Effective mass along ∇x from the ground state's density, in a tetragonal lattice with space group P4₂/mmc

In the infinite continuum, H = −∇² + (∇²√ρ)/√ρ has ground state √ρ, where

ρ = 1 − 0.3 C₁ + 0.2 C₂
C₁ = cos x + cos y
C₂ = cos x cos z − cos y cos z

The coordinates are the phases of the reciprocal basis vectors, in which ∇² = ∂x² + ∂y² + 1.5∂z². For small k along ∇x the lowest band is φ|k|². Bound φ = m/m*, which is also a mean-field condensate's superfluid fraction at this density.

Bounds are rounded outwards (lower ones down, upper ones up). Percentages come from the printed numbers.

For periodic u, the state √ρ exp(iκ(x + u)) has energy κ²J, where J = ⟨ρ|∇(x + u)|²⟩ is a mean over the cell. The best u is exact to order κ², so φ = min J. Subdividing the cell proves 0.39 ≤ ρ ≤ 1.61, so φ ≥ 0.39. By Cauchy–Schwarz, any conserved current also gives a lower bound. A uniform one gives φ ≥ 1/⟨1/ρ⟩ ≥ 0.87, and straight streamlines (Leggett) the mean of each line's harmonic mean, φ ≥ 0.94. At fixed x, ρ averages to 1 − 0.3 cos x, so the best u(x) gives the harmonic mean of that, φ ≤ 0.954.

Any u has a residual r = ∇·ρ∇(x + u), and correcting it would lower J by exactly ⟨r (−∇·ρ∇)⁻¹ r⟩. Replacing ρ there by its extremes puts the minimum between J − R/0.39 and J − R/1.61, where R = ⟨r (−∇²)⁻¹ r⟩. These eight waves are needed, with −∇²f = tf:

wave | t | mean square
f₁ = sin x | 1 | 1/2
f₂ = sin x cos z | 2.5 | 1/4
f₃ = sin x cos y | 2 | 1/4
f₄ = sin x cos y cos z | 3.5 | 1/8
f₅ = sin 2x | 4 | 1/2
f₆ = sin 2x cos z | 5.5 | 1/4
f₇ = sin x cos y cos 2z | 8 | 1/8
f₈ = sin 2x cos 2z | 10 | 1/4

∇x·∇C₁ = −f₁ and ∇x·∇C₂ = −f₂. So u = 0 has r = 0.3 f₁ − 0.2 f₂ and R = 0.3²×(1/2)/1 + 0.2²×(1/4)/2.5 ≈ 0.04900, giving 0.874 ≤ φ ≤ 0.970, which gains nothing from below. Next vary u in f₁ and f₂.

−∇·(C₁∇f₁) = f₃ + f₅
−∇·(C₂∇f₁) = −f₄ + f₆
−∇·(C₁∇f₂) = (5/2) f₄ + (7/4) f₆
−∇·(C₂∇f₂) = −(1/2) f₃ + (1/2) f₅ − 2 f₇ + (5/4) f₈

With coefficients c₁ and c₂, J = 1 − 0.3 c₁ + 0.1 c₂ + 0.5 c₁² + 0.625 c₂². Near its minimum, u = 0.3 f₁ − 0.08 f₂ has J ≈ 0.95100 and
r = 0.082 f₃ + 0.098 f₅ − 0.102 f₆ − 0.032 f₇ + 0.02 f₈.
Then R ≈ 0.00254 (its largest parts being 47% from f₅, 33% from f₃ and 19% from f₆), so 0.9444 ≤ φ ≤ 0.9495. The best u has the symmetry of ∇x·∇ρ, and all such waves up to a cutoff give:

symmetrized waves in u | J ≤ | φ ≥ | φ ≤ | width/(1 − φ) | time
3 with t ≤ 2.5 | 0.9502 | 0.9455 | 0.9491 | 6.9% | 0.7 ms
7 with t ≤ 5 | 0.9488 | 0.9473 | 0.9484 | 2.1% | 0.6 ms
18 with t ≤ 10 | 0.948123 | 0.948010 | 0.948096 | 0.17% | 0.6 ms
43 with t ≤ 18.5 | 0.9480699 | 0.9480674 | 0.9480693 | 0.0037% | 1 ms
96 with t ≤ 33.5 | 0.94806875 | 0.94806864 | 0.94806872 | 0.00015% | 6 ms

So 1.05477586 ≤ m*/m ≤ 1.05477595. Second order in ρ − 1 gives 1 − 0.04900, which is provably too high, by about 5.6% of 1 − φ. Along ∇z, φ lies in [0.9875, 0.9876], so that direction is lighter.

Changing the modulation gives:

ρ | second order | certified φ
1 − 0.15 C₁ + 0.1 C₂ | 0.9878 | [0.9875, 0.9876]
1 + 0.2 C₂ | 0.9960 | [0.9959, 0.9960]
1 − 0.3 C₁ | 0.9550 | [0.9526, 0.9527]